Shooting with a truncated series for a Coulomb-plus-quadratic potential in three dimensions

(a) A particle in three dimensions has H = −∇² + V with V = r²/5 − 16/r (ħ²/2m = 1). E₀ is its lowest energy with angular momentum ℓ = 1. Enclose E₀ with a few terms of a Taylor series.
(b) As in (a), with V = 2r² − 16/r.

(a) Writing ψ = rYf(r), with Y a spherical harmonic, makes f a radial function in 5 dimensions, with ∇²f = f″ + 4f′/r and weight r⁴.

Solve (H − E)Pφ = 0 by a series P = Σcₙrⁿ with c₀ = 1, and cut it off, leaving (H − E)Pφ = Rφ. If P > 0 and R ≥ 0, Barta's inequality gives E₀ ≥ E. If R ≤ 0 up to a first zero of P, then Pφ cut off there is a trial state, and E₀ ≤ E.

With E = −16 and φ = e^(−4r), n(n + 3)cₙ = (8n − 8)cₙ₋₁ + (1/5)cₙ₋₄. So c₁ = 0/4 = 0 and c₂ = 0/10 = 0. Stopping there,
  P = 1 > 0
  R = r²/5 ≥ 0
so E₀ ≥ −16.

With E = −159/10 and φ = e^(−4r), n(n + 3)cₙ = (8n − 8)cₙ₋₁ − (1/10)cₙ₋₂ + (1/5)cₙ₋₄. So c₁ = 0/4 = 0, c₂ = (−1/10)/10 = −1/100 and c₃ = (−4/25)/18 = −2/225. Stopping there,
  P(6) = 1 − 9/25 − 48/25 < 0
  −R = 2r⁵/1125 + r⁴/500 − r³/1125 + 37r²/3000 = (2/1125)r³(r + 9/16)² + r²(37/3000 − 209r/144000) ≥ 0 up to r = 6
so E₀ ≤ −159/10 = −15.9.

So −16.000 ≤ E₀ ≤ −15.900, a gap of 0.62% of the kinetic energy (16.2). Numerically (uncertified) E₀ ≈ −15.9070. On the same scale the lower bound misses it by 0.57%, and the upper by 0.043%.

(b) With E = −153/10 and φ = e^(−5r), n(n + 3)cₙ = (10n − 6)cₙ₋₁ − (97/10)cₙ₋₂ + 2cₙ₋₄. So c₁ = 4/4 = 1 and c₂ = (14 − 97/10)/10 = 43/100. Stopping there,
  P = 43r²/100 + r + 1 > 0
  R = 43r⁴/50 + 2r³ − 2171r²/1000 + 31r/50 = r(r − 1/2)²(43r/50 + 62/25) + 19r³/50 + 47r²/500 ≥ 0
so E₀ ≥ −153/10 = −15.3.

With E = −76/5 and φ = e^(−4r), n(n + 3)cₙ = (8n − 8)cₙ₋₁ − (4/5)cₙ₋₂ + 2cₙ₋₄. So c₁ = 0/4 = 0, c₂ = (−4/5)/10 = −2/25, c₃ = (−32/25)/18 = −16/225, c₄ = (−128/75 + 8/125 + 2)/28 = 67/5250 and c₅ = (1072/2625 + 64/1125)/40 = 458/39375. Stopping there,
  P = 458r⁵/39375 + 67r⁴/5250 − 16r³/225 − 2r²/25 + 1 = (r − 5/2)²(458r³/39375 + 8r²/125 + 16r/125 + 4/25) + 109r⁴/15750 + 253r³/5250 > 0
  R = 916r⁷/39375 + 67r⁶/2625 − 9944r⁵/65625 + 11618r⁴/39375 = r⁴(r − 2)²(916r/39375 + 5809/78750) + 3529r⁶/78750 + 9938r⁵/196875 ≥ 0
so E₀ ≥ −76/5 = −15.2.

With E = −15 and φ = e^(−4r), n(n + 3)cₙ = (8n − 8)cₙ₋₁ − cₙ₋₂ + 2cₙ₋₄. So c₁ = 0/4 = 0, c₂ = (−1)/10 = −1/10 and c₃ = (−8/5)/18 = −4/45. Stopping there,
  P(2) = 1 − 2/5 − 32/45 < 0
  −R = 8r⁵/45 + r⁴/5 − 4r³/45 + r²/30 = (8/135)r²(r − 3/4)² + 8r⁵/45 + 19r⁴/135 ≥ 0 up to r = 2
so E₀ ≤ −15.

So −15.200 ≤ E₀ ≤ −15.000, a gap of 1.1% of the kinetic energy (17.6). Numerically (uncertified) E₀ ≈ −15.1260. On the same scale the lower bounds −15.300 and −15.200 miss it by 0.99% and 0.42%, and the upper by 0.72%.